The transverse-field Ising model on a Möbius ladder with 8 rungs, at Γ = 2

With Pauli matrices on 16 sites, H = C − Γ Σ Xᵢ and C = Σ J ZᵢZⱼ over 24 bonds:
J = 2 on 1–2, 1–16, 2–3, 3–4, 4–5, 5–6, 6–7, 7–8, 8–9, 9–10, 10–11, 11–12, 12–13, 13–14, 14–15, 15–16
J = 1 on 1–9, 2–10, 3–11, 4–12, 5–13, 6–14, 7–15, 8–16
Bound the lowest energy E₀.

Bounds are rounded outwards (lower ones down, upper ones up), and the values g(b) are rounded down before they are summed. Errors come from the printed bounds.

C is least, −32, in 16 configurations, such as {1,3,5,7,8,10,12,14} down, which frustrates 7–8, 15–16. So −32 − 16×2 = −64 ≤ E₀ ≤ −32. Give each site half of its bonds' energy, of size at most ½Σ|J|. Xᵢ anticommutes with that, so E₀ ≥ −16×√(2² + 2.5²) ≥ −51.225.

No off-diagonal element is positive, so E₀ ≥ min Hψ/ψ over configurations, for any ψ > 0 (Barta). Take ψ = r^(C/2) with r = 0.8181. If flipping site i raises C by 2bᵢ, then Hψ/ψ = Σ g(bᵢ) with g(b) = −b/2 − 2×0.8181ᵇ, which is at least −3.233 at b = 5, −2.596 at 3, −2.137 at 1, −1.945 at −1, −2.153 at −3, −2.958 at −5. The worst configuration at 7 of the 33 values of C:
C | configurations | down spins of the worst | Hψ/ψ
−32 | 16 | {1,3,5,7,8,10,12,14} | 12g(5) + 4g(1) ≥ −47.344
−30 | 32 | {1,3,5,7,10,12,14} | 12g(5) + 2g(1) + 2g(−1) ≥ −46.96
−28 | 32 | {1,3,5,6,8,10,12,14} | 10g(5) + 2g(3) + 2g(1) + 2g(−1) ≥ −45.686
−10 | 3744 | {1,3,5,10,12} | 8g(5) + 2g(1) + 2g(−1) + 4g(−5) ≥ −45.86
0 | 7792 | {1,3,8,10} | 6g(5) + 2g(1) + 2g(−1) + 6g(−5) ≥ −45.31
12 | 2272 | {1,2,8,10} | 2g(5) + g(3) + 2g(1) + 4g(−1) + 7g(−5) ≥ −41.822
40 | 2 | {} | 16g(−5) ≥ −47.328
The other 26 values of C give at least −46.41, so Barta's bound is E₀ ≥ −47.344.

The eigenvector certifies −43.51170 ≤ E₀ ≤ −43.51169. It has mean X ≈ 0.61, and weight ≈ 0.19 on the 16 minima of C. Optimized Barta and Rayleigh bounds, with sizes counted after symmetry, and errors from that upper end relative to the 11.51169 that it gains below −32:
  log ψ ∝ C (1 parameter): −47.338 (33%) and −42.566 (8.2%)
  a weight per bond (2 parameters): −47.068 (31%) and −42.764 (6.5%)
  + ZᵢZⱼ at distance 2 (4 parameters, 0.1 s): −44.371 (7.5%) and −43.375 (1.2%)
  + all ZᵢZⱼ (8 parameters, 0.1 s): −44.107 (5.2%) and −43.433 (0.68%)
  + any function of each bᵢ (9 parameters, 0.2 s): −43.994 (4.2%) and −43.464 (0.41%)
Minimizing ⟨H⟩ subject only to ⟨O†O⟩ ≥ 0 needs no enumeration. It gives −45.846 (20%; 25 moments) with O spanned by 1 and single Paulis, −45.846 (20%; 49 moments) with bond ZZ too and −44.895 (12%; 289 moments, 1 s) with all bond strings.

The two simple lower bounds at other fields, each retuned, with wC shared out among the sites and the rest bounded by C's minimum:
Γ | w | anticommutation ≥ | r | Barta ≥ | E₀ ≤
0.25 | 0.15 | −34.42 | 0.56 | −32.73 | −32.30
1 | 0.55 | −41.61 | 0.73 | −37.41 | −35.62
3 | 1 | −62.49 | 0.864 | −59.71 | −54.95
10 | 1 | −164.93 | 0.9525 | −164.19 | −161.81